Closed-form bounds for a C₂₁H₁₅ radical with four hexagons in the Hubbard model

The molecule is C₂₁H₁₅, with the SMILES [CH2]C1=CC2=CC=CC3=CC=CC(=C32)C1=CC1=CC=CC=C1. Its 21 carbons, numbered in that order, have one π orbital each, and the 24 bonds are 1–2–…–13, 14–15–…–21, 2–14, 4–13, 8–13, 12–14 and 16–21. The Hamiltonian is H = −t Σ hᵢⱼ + U Σ nᵢ↑nᵢ↓, where hᵢⱼ = Σσ (c†ᵢσ cⱼσ + h.c.) hops along a bond. Here t = 1 and U = 1, so energies are in units of t.

We bracket E₀, the lowest energy of this finite lattice model with 21 π electrons, from the bond graph and its spectrum. Working figures are rounded, while bounds come from interval arithmetic.

Bounds are rounded outwards (lower ones down, upper ones up), and working figures to the nearest. Gaps and percentages come from the printed bounds.

The graph is bipartite, with the 11 atoms 1, 3, 5, 7, 9, 11, 13, 14, 16, 18 and 20 on one sublattice and 10 on the other, so by Lieb's theorem the ground state has spin 1/2. Its adjacency matrix A has one zero eigenvalue, and the others are ±x, where y = x² solves y¹⁰ − 24y⁹ + 242y⁸ − … + 116 = 0. So x = 2.5117, 2.1536, 1.8973, 1.7487, 1.3379, 1.2118, 1 (three times) and 0.3702. Dropping the repulsion gives E₀ ≥ −2Σx ≥ −28.463.

Langer and Mattis's bound splits H − 5.25 by spin, into two copies of Tσ + 0.25Σsᵢ(nᵢσ − ½), where Tσ is one spin's hopping and sᵢ = 2nᵢ,−σ − 1 = ±1 is conserved. With s the diagonal matrix of those signs, each is at least −½tr√(A² + 0.0625 − 0.25(As + sA)). Changing sign on one sublattice reverses only the last term, so by concavity it can be dropped:
E₀ ≥ 5.25 − tr√(A² + 0.0625) ≈ 5.25 − 2(2.5241 + 2.1681 + 1.9137 + 1.7665 + 1.3611 + 1.2373 + 3×1.0308 + 0.4467) − 0.25 = −24.0198, and the certified bound is E₀ ≥ −24.020.

Counting closed walks avoids the eigenvalues. From tr A² = 48, Jensen's inequality gives E₀ ≥ 5.25 − 21√(16/7 + 0.0625) ≥ −26.931. The graph has 24 bonds, 34 two-bond paths, 48 three-bond paths, seven three-armed stars and four 6-cycles, so tr A⁴ = 2×24 + 4×34 = 184 and tr A⁶ = 2×24 + 12×34 + 6×48 + 12×7 + 12×4 = 876. The Gauss rule with these moments of y = x² has nodes at the roots of 390y² − 2391y + 2048, 1.0294 and 5.1014, with weights 14.5209 and 6.4791. It can only overestimate √(y + 0.0625), whose fourth derivative is negative, so E₀ ≥ −24.647, which recovers 78% of the 2.911 that Jensen lost.

For upper bounds, let the two spins fill the negative levels of −A with opposite staggered potentials ±Δ. At Δ = 0.05, with ω = √(x² + Δ²), each eigenvalue ±x contributes −x²/ω to the hopping energy and Δ/ω to the total staggered moment.

x | eigenvalues | ω | x²/ω | Δ/ω
2.5117 | 2 | 2.512 | 2.511 | 0.020
2.1536 | 2 | 2.154 | 2.153 | 0.023
1.8973 | 2 | 1.898 | 1.897 | 0.026
1.7487 | 2 | 1.749 | 1.748 | 0.029
1.3379 | 2 | 1.339 | 1.337 | 0.037
1.2118 | 2 | 1.213 | 1.211 | 0.041
1.0000 | 6 | 1.001 | 0.999 | 0.050
0.3702 | 2 | 0.374 | 0.366 | 0.134
0.0000 | 1 | 0.050 | 0.000 | 1.000

The hopping energy is −28.440, and the moment per atom is m = 0.0914. Each atom's double occupancy is (1 − mᵢ²)/4, and uneven moments only lower the total, so this spin-density wave's repulsion is at most 5.25(1 − m²) ≈ 5.206, and E₀ ≤ −23.233. A self-consistent unrestricted determinant reaches −23.290, with |n↑ − n↓| = 0.47 (1), 0.36 (3), 0.16 (5), 0.15 (7), 0.08 (2), 0.07 (15), 0.05 (4, 9, 11, 13), 0.04 (6), 0.03 (14), 0.02 (8, 10, 12, 17, 21), 0.01 (16, 19) and 0.004 (18, 20) on the atoms in brackets.

A product of singlets puts the six-electron ground state on the hexagons {4, 5, 6, 7, 8, 13} and {16, 17, 18, 19, 20, 21} (at most −6.6011 each) and the two-electron one on 2–3, 9–10, 11–12 and 14–15 (0.5 − √4.25 = −1.5616 each), and leaves one electron on atom 1. The other eight bonds average to zero, so E₀ ≤ −19.448.

With the unrestricted determinant, −24.020 ≤ E₀ ≤ −23.290, a gap of 3.1% of that state's binding energy from separate atoms. The ground state is also a trial state at any other U′, with energy E₀ + (U′ − 1)D, where D = Σ⟨nᵢ↑nᵢ↓⟩. Langer and Mattis's bound is −28.463 at U′ = 0 and −19.080 at U′ = 2.5, so (−19.080 + 23.290)/1.5 ≤ D ≤ (−23.290 + 28.463)/1. The mean double occupancy D/21 therefore lies between 0.133 and 0.247.